Free energy of the Blume–Capel model on the stacked Shastry–Sutherland lattice

The infinite stacked Shastry–Sutherland lattice has sites A, B, C and D in each cell (x,y,z). The bonds are A–A(0,0,1), A–B, A–B(1,0,0), A–C, A–C(0,−1,0), A–D(1,−1,0), B–B(0,0,1), B–C, B–D, B–D(0,−1,0), C–C(0,0,1), C–D, C–D(1,0,0), D–D(0,0,1) and their translates, where a bare letter means cell 0. Each site has a spin σ = +1, 0 or −1. The Boltzmann weight has a factor (8/7)^(σᵢσⱼ) for each bond and 3^(σᵢ²) for each site. Z sums these weights on a box of N sites with free boundaries. Bound p = lim (ln Z)/N, which is −βf per site.

Bounds are rounded outwards (lower ones down, upper ones up), and the gaps between them come from the printed numbers.

Give the states +, 0, − independent probabilities (3/7, 1/7, 3/7) on every site. By Gibbs–Bogoliubov, p is at least any state's entropy plus its mean log weight, here 1.00424 + (6/7) ln 3, so p ≥ 1.9459.

Order the sites by z, then y, then x, then letter, and write the weight as a product of one factor W per site, which depends on that site and on a few earlier ones, its shield. Summing over the last site turns its W into a number R(shield), and so on backwards, so each site multiplies Z by between min R and max R. Moving a positive factor from some sites in one W to their translates in another leaves p unchanged, and can make R more even. Each site is numbered 0, and its shield 1, 2, … is the first k of its list, but always includes those before the semicolon, with which it interacts.
A: D(1,−1,0), C(0,−1,0), A(0,0,−1); D(0,−1,0), C(0,0,−1), A(−1,0,0), B(0,0,−1), B(1,0,−1)
B: A, A(−1,0,0), D(0,−1,0), B(0,0,−1); C(−1,0,0), C(0,0,−1), D(0,0,−1), A(0,1,−1)
C: B, A, C(0,0,−1); C(−1,0,0), A(0,1,−1), D(1,0,−1), D(0,0,−1), B(0,1,−1)
D: C, B, C(−1,0,0), D(0,0,−1); B(0,1,−1), A(−1,1,−1), D(−1,0,0), D(0,1,−1)
Shield states are listed up to reversing all spins.

With nothing moved, only the sites that interact with site 0 matter.
A: W = (8/7)^(σ₀σ₁ + σ₀σ₂ + σ₀σ₃) · 3^(σ₀²), so R(+++) = 4.478 + 1 + 2.010 = 7.488, R(++0) = R(+0+) = R(0++) = 3.918 + 1 + 2.297 = 7.215, R(+0−) = R(+−0) = R(0+−) = R(000) = 2×3.000 + 1 = 7.000, and otherwise R = 7.054.
B: W = (8/7)^(σ₀σ₁ + σ₀σ₂ + σ₀σ₃ + σ₀σ₄) · 3^(σ₀²). The 41 sums run from R(++−−) = 2×3.000 + 1 = 7.000 to R(++++) = 5.1179 + 1 + 1.7585 ≈ 7.876.
C: W = (8/7)^(σ₀σ₁ + σ₀σ₂ + σ₀σ₃) · 3^(σ₀²), so R(+++) = 4.478 + 1 + 2.010 = 7.488, R(++0) = R(+0+) = R(0++) = 3.918 + 1 + 2.297 = 7.215, R(+0−) = R(+−0) = R(0+−) = R(000) = 2×3.000 + 1 = 7.000, and otherwise R = 7.054.
D: W = (8/7)^(σ₀σ₁ + σ₀σ₂ + σ₀σ₃ + σ₀σ₄) · 3^(σ₀²). The 41 sums run from R(++−−) = 2×3.000 + 1 = 7.000 to R(++++) = 5.1179 + 1 + 1.7585 ≈ 7.876.
Hence, rounding outwards, 7.000 × 7.000 × 7.000 × 7.000 ≤ e^(4p) ≤ 7.488 × 7.877 × 7.488 × 7.877, and 1.945 ≤ p ≤ 2.039.

Next, arbitrary moved factors are optimized for each side separately, the lower one by a local search. The upper bound is then the Markov entropy decomposition, which replaces the entropy per site by that of a site given its shield. Gaps are relative to Δ = p − 1.8310, the gain over uniformly random states, which is 0.142 at the midpoint of the best bounds.
k | shield states | p ≥ | p ≤ | gap/Δ | time
3 | 110 | 1.948 | 2.008 | 42% | 0.3 s
4 | 164 | 1.948 | 2.005 | 40% | 0.5 s
5 | 488 | 1.952 | 1.997 | 32% | 0.8 s
6 | 1,460 | 1.959 | 1.986 | 19% | 2 s
7 | 4,376 | 1.963 | 1.981 | 13% | 6 s
8 | 13,124 | 1.966 | 1.979 | 9.2% | 26 s

The Bethe approximation, 1.9689, is not excluded by the bounds. At k = 5, the upper bound is 2.039 with nothing moved, 2.027 with one-site factors and 1.997 with pairs, as with all factors.

The local distribution that attains the k = 8 upper bound has, uncertified, ⟨σᵢσⱼ⟩ = 0.169 and ⟨σᵢ²⟩ = 0.868, against 0 and 0.857 in the product state. With the weight 3^(σᵢ²) changed to w^(σᵢ²), the bounds on p are these.
w | product state ≥ | k = 5 ≥ | k = 5 ≤
3/2 | 1.386 | 1.391 | 1.425
2 | 1.609 | 1.615 | 1.654
5/2 | 1.791 | 1.798 | 1.840
3 | 1.945 | 1.952 | 1.997
4 | 2.197 | 2.204 | 2.252
5 | 2.397 | 2.405 | 2.456
8 | 2.833 | 2.841 | 2.895